Weighted Anderson clusters for a spin-½ Heisenberg strip with five sites and three triangles per cell

Each cell n ∈ ℤ has spins aₙ, bₙ, cₙ, dₙ and fₙ of length ½ (ħ = 1), and

H = Σₙ [aₙ·bₙ + aₙ·cₙ + bₙ·cₙ + bₙ·dₙ + bₙ·fₙ + cₙ·dₙ + 0.75 cₙ·aₙ₊₁ + dₙ·fₙ].

Bound the ground-state energy per cell, e, by sharing each coupling among its copies in a finite cluster, equally and then optimally.

Gaps come from the printed, rounded bounds.

If the translates of K add up to H, then e is at least K's lowest level. All bounds are verified and rounded outwards. On the consecutive sites a₁, b₁, c₁, d₁, f₁, a₂ (written a₁…a₂), equal shares give

K = a₁·b₁ + a₁·c₁ + b₁·c₁ + b₁·d₁ + b₁·f₁ + c₁·d₁ + (3/4) c₁·a₂ + d₁·f₁.

The sectors of K begin at −2.2354 for total spin 0 (5 multiplets), −2.052 for 1 (9), −0.630 for 2 (5) and 1.9375 for 3 (1). So e ≥ −2.236.

On a₁…b₂, equal shares give

K = (1/2) (a₁·b₁ + a₂·b₂) + a₁·c₁ + b₁·c₁ + b₁·d₁ + b₁·f₁ + c₁·d₁ + (3/4) c₁·a₂ + d₁·f₁.

The sectors of K begin at −2.3242 for total spin ½ (14 multiplets), −1.905 for 3/2 (14), −0.575 for 5/2 (6) and 1.9375 for 7/2 (1). So e ≥ −2.325.

The lowest multiplet has ⟨a₁·b₁⟩ = 0.06 and ⟨a₂·b₂⟩ = −0.69. To first order, moving part of a positive coupling to a copy with a higher mean raises the level. Optimizing and rounding gives

K = 0.8 a₁·b₁ + 0.2 a₂·b₂ + a₁·c₁ + b₁·c₁ + b₁·d₁ + b₁·f₁ + c₁·d₁ + 0.75 c₁·a₂ + d₁·f₁.

The sectors of K begin at −2.157 for total spin ½, −1.968 for 3/2, −0.591 for 5/2 and 1.9375 for 7/2. So e ≥ −2.157. This cluster's −2.155 in the table below uses the shares before rounding.

Matrix-product states of bond dimension χ give e ≤ −1.814 (χ = 2), −2.047 (χ = 4), −2.085 (χ = 8) and −2.092 (χ = 16 to 48). For 13 of the 33 clusters tried, picked by their results, the table has the lower bound with equal shares, that level's total spin, and the bound with optimized shares. A gap is the distance to −2.092 as a fraction of |e| ≈ 2.092.

cluster | spins | states | equal shares | total spin | gap | optimized | gap | time
a₁…a₂ | 6 | 64 | −2.236 | 0 | 6.9% | −2.236 | 6.9% | 0.02 s
a₁…b₂ | 7 | 128 | −2.325 | ½ | 11% | −2.155 | 3.0% | 0.04 s
a₁…c₂ | 8 | 256 | −2.243 | 0 | 7.2% | −2.140 | 2.3% | 0.06 s
b₁…d₂ | 8 | 256 | −2.819 | 0 | 35% | −2.329 | 11% | 0.07 s
c₁…f₂ | 8 | 256 | −2.436 | 0 | 16% | −2.250 | 7.6% | 0.06 s
d₁…a₃ | 8 | 256 | −2.462 | 1 | 18% | −2.236 | 6.9% | 0.04 s
f₁…b₃ | 8 | 256 | −2.325 | degenerate | 11% | −2.155 | 3.0% | 0.04 s
f₁…c₃ | 9 | 512 | −2.243 | ½ | 7.2% | −2.140 | 2.3% | 0.08 s
a₁…f₂ | 10 | 1024 | −2.272 | 0 | 8.6% | −2.121 | 1.4% | 0.2 s
a₁…a₃ | 11 | 2048 | −2.142 | ½ | 2.4% | −2.113 | 1.0% | 0.3 s
a₁…b₃ | 12 | 4096 | −2.213 | 1 | 5.8% | −2.113 | 1.0% | 0.6 s
a₁…c₃ | 13 | 8192 | −2.170 | ½ | 3.7% | −2.111 | 0.91% | 1 s
a₁…d₃ | 14 | 16384 | −2.342 | 0 | 12% | −2.111 | 0.91% | 4 s

So −2.111 ≤ e ≤ −2.092. The lower bound comes from the row a₁…c₃, by a separate certificate that is not printed. Optimized, a₁…c₂ already beats the −2.142 of eleven spins with equal shares. The cluster b₁…d₂, which cuts a₁·b₁, a₁·c₁ on the left and b₂·f₂, c₂·a₃, d₂·f₂ on the right, leaves an optimized gap of 0.237, which is 4.9 times the 0.048 of a₁…c₂, which cuts c₀·a₁ on the left and b₂·d₂, b₂·f₂, c₂·d₂, c₂·a₃ on the right. On a₁…a₃ optimizing gains 0.029. With the rest kept equal, reweighting aₙ·bₙ, aₙ·cₙ, bₙ·cₙ, bₙ·dₙ, bₙ·fₙ, cₙ·dₙ and dₙ·fₙ alone recovers 61% of the unrounded gain; cₙ·aₙ₊₁ alone, 19% (separate gains need not add up).

On a₁…d₃, the rounded shares below, listed from left to right, prove e ≥ −2.112. This cluster's −2.111 in the table above uses the shares before rounding. At the optimum, some state of the lowest level gives all copies of a term one mean. The means are uncertified.

term | copies' means at equal shares | new shares | common mean at the optimum | trial state
aₙ·bₙ | −0.71, −0.09, −0.47 | 0.21, 0.72, 0.07 | −0.461 | −0.447
aₙ·cₙ | 0.08, −0.06, −0.47 | 0.36, 0.59, 0.05 | −0.053 | −0.059
bₙ·cₙ | −0.08, −0.40, 0.25 | 0.41, 0.56, 0.03 | −0.144 | −0.146
bₙ·dₙ | 0.11, 0.23, −0.50 | 0.44, 0.56, 0 | 0.025 | 0.029
bₙ·fₙ | −0.16, −0.54 | 0.35, 0.65 | −0.315 | −0.327
cₙ·dₙ | −0.24, −0.50, −0.50 | 0.61, 0.39, 0 | −0.485 | −0.492
cₙ·aₙ₊₁ | −0.66, −0.23 | 0.54, 0.21 | −0.353 | −0.333
dₙ·fₙ | −0.67, −0.43 | 0.45, 0.55 | −0.412 | −0.403

Periodic rings have the uncertified energies per cell −2.1152 for 2 cells (below [−2.111, −2.092]) and −2.0799 for 3 (above).

With coupling J on aₙ·bₙ, aₙ·cₙ, bₙ·cₙ, bₙ·dₙ, bₙ·fₙ, cₙ·dₙ and dₙ·fₙ, the cluster a₁…b₂ has these rounded best shares. The upper bounds use χ ≤ 16.

J | equal-share bound | shares of aₙ·bₙ | e ≥ | e ≤
0.25 | −0.865 | 0.1, 0.15 | −0.855 | −0.829
0.5 | −1.282 | 0.3, 0.2 | −1.261 | −1.209
1.5 | −3.423 | 1.25, 0.25 | −3.113 | −3.031
2 | −4.535 | 1.75, 0.25 | −4.070 | −3.989